Is there a gap in a qutrit chain with the moves 01 ↔ 20, 02 ↔ 12 and 21 ↔ 22?

Each site of an infinite chain has the states |0⟩, |1⟩, |2⟩, and H = Σhᵢ, where hᵢ acts on 2 consecutive sites as P₁ + P₂ + P₃ + 2P₄, with orthogonal projectors on
P₁: |01⟩ − 3|20⟩
P₂: 2|02⟩ − 3|12⟩
P₃: |21⟩ − 2|22⟩
P₄: the span of |10⟩, |11⟩
Bound Δ, the infimum of the positive spectrum over all finite defects and domain walls between zero-energy states.

All bounds are rounded outwards (lower ones down, upper ones up). The percentage width comes from the printed bounds, as does the percentage after “at least”, which is rounded down.

Up to period 3, the repeating pattern on which no term acts is 0.

Upper bounds. H maps a finite defect in such patterns only to other shapes and positions of it, and any positive level among these is at least Δ. A search of hundreds of defects for low levels gave this example:
- …000 202001 000… reaches more than 1000 shapes. Keeping 3, 10, 40, 200, 1000 of them, always adding the narrowest neighbour (widths up to 6, 6, 6, 7, 8), and minimizing ⟨H²⟩/⟨H⟩, which ignores zero modes, gives Δ ≤ 3.08, 0.8540, 0.84730, 0.847255, 0.847254.

On 3 sites, h₁+h₂ splits the strings on which it acts into connected classes:
001 020 101 120: [[13,−39,0,0], [−39,157,0,−60], [0,0,273,−39], [0,−60,−39,207]]/130, characteristic polynomial 650x⁴ − 3250x³ + 5135x² − 2535x + 36, eigenvalues 0.0146, 0.942, 1.76, 2.28
002 012 202 211 212 221 222: [[40,−60,0,0,0,0,0], [−60,103,−39,0,0,0,0], [0,−39,157,0,−60,0,0], [0,0,0,286,0,−52,0], [0,0,−60,0,116,0,−52], [0,0,0,−52,0,130,−52], [0,0,0,0,−52,−52,208]]/130, eigenvalues 0.00109, 0.420, 0.747, 1.02, …
010 200: [[21,−3], [−3,9]]/10, characteristic polynomial 5x² − 15x + 9, eigenvalues (15 − 3√5)/10, (15 + 3√5)/10
011 201 210 220: [[21,−3,0,0], [−3,10,0,−3], [0,0,22,−4], [0,−3,−4,17]]/10, characteristic polynomial 100x⁴ − 700x³ + 1759x² − 1855x + 678, eigenvalues 0.813, 1.57, 2.18, 2.44
021 022 121 122: [[33,−26,−30,0], [−26,72,0,−30], [−30,0,58,−26], [0,−30,−26,97]]/65, eigenvalues 0, 1 (×2), 2
100: 2
102 112: [[30,−6], [−6,35]]/13, eigenvalues 2, 3
110 (and 1 more with this spectrum): 4

Lower bounds. Let εₘ be the least nonzero level of m consecutive terms with open ends. Terms more than 1 apart commute, so their products are ≥ 0, and ‖h‖ ≤ 2. Squaring the block and adding its translates, as Knabe did, then gives Δ ≥ (mεₘ − 2)/(m − 1), which no length below makes positive. More flexibly, a semidefinite program makes Σᵢⱼhᵢhⱼ/(m − |i − j|) − γΣhᵢ/m + Y⊗1 − 1⊗Y ≥ 0 on the block, where Y acts on the excited states of m − 1 terms, within each class of strings that they connect. Over all translates Y cancels and only distant products are missing, so H² ≥ γH and Δ ≥ γ.
m | largest matrix | εₘ ≥ | in the class of | unknowns in Y | γ | seconds
2 | 7 | 0.00109 | 002 | 5 | fails (≈ −0.95) | 0.02
3 | 20 | 0.00117 | 0021 | 63 | 0.0524 | 0.08
4 | 61 | 0.00590 | 00021 | 506 | 0.8455 | 0.5
5 | 182 | 0.00601 | 000002 | 4280 | 0.847195 | 25

What mattered at m = 4. Each version of that inequality is limited by a worst block state (uncertified), whose products at distance 0, 1, … add up to about the best γ, in units of its energy. With Y = 0 it has <1, 1, 51, 48% of its energy on successive terms, whereas Y forces equal shares.
version | % of its energy in the leading parts of h | products by distance | γ
Y = 0 | P₁: 49, P₂: 49, P₄: 2, the rest: <1 | 1.024, −1.374, 0.045, 0.005 | none
no products beyond distance 1 | P₁: 46, P₂: 33, P₃: 15, P₄: 6 | 1.061, −0.502 | 0.559
full | P₁: 89, P₄: 10, the rest: 1 | 1.104, −0.292, 0.030, 0.004 | 0.8455

So 0.847195 ≤ Δ ≤ 0.847254, a width of 0.0070% of the upper bound. The level ε₅ ≤ 0.00602, with <1, 1, 35, 52, 12% of its energy on successive terms, lies at least 99% below Δ: the ends put it inside the bulk gap.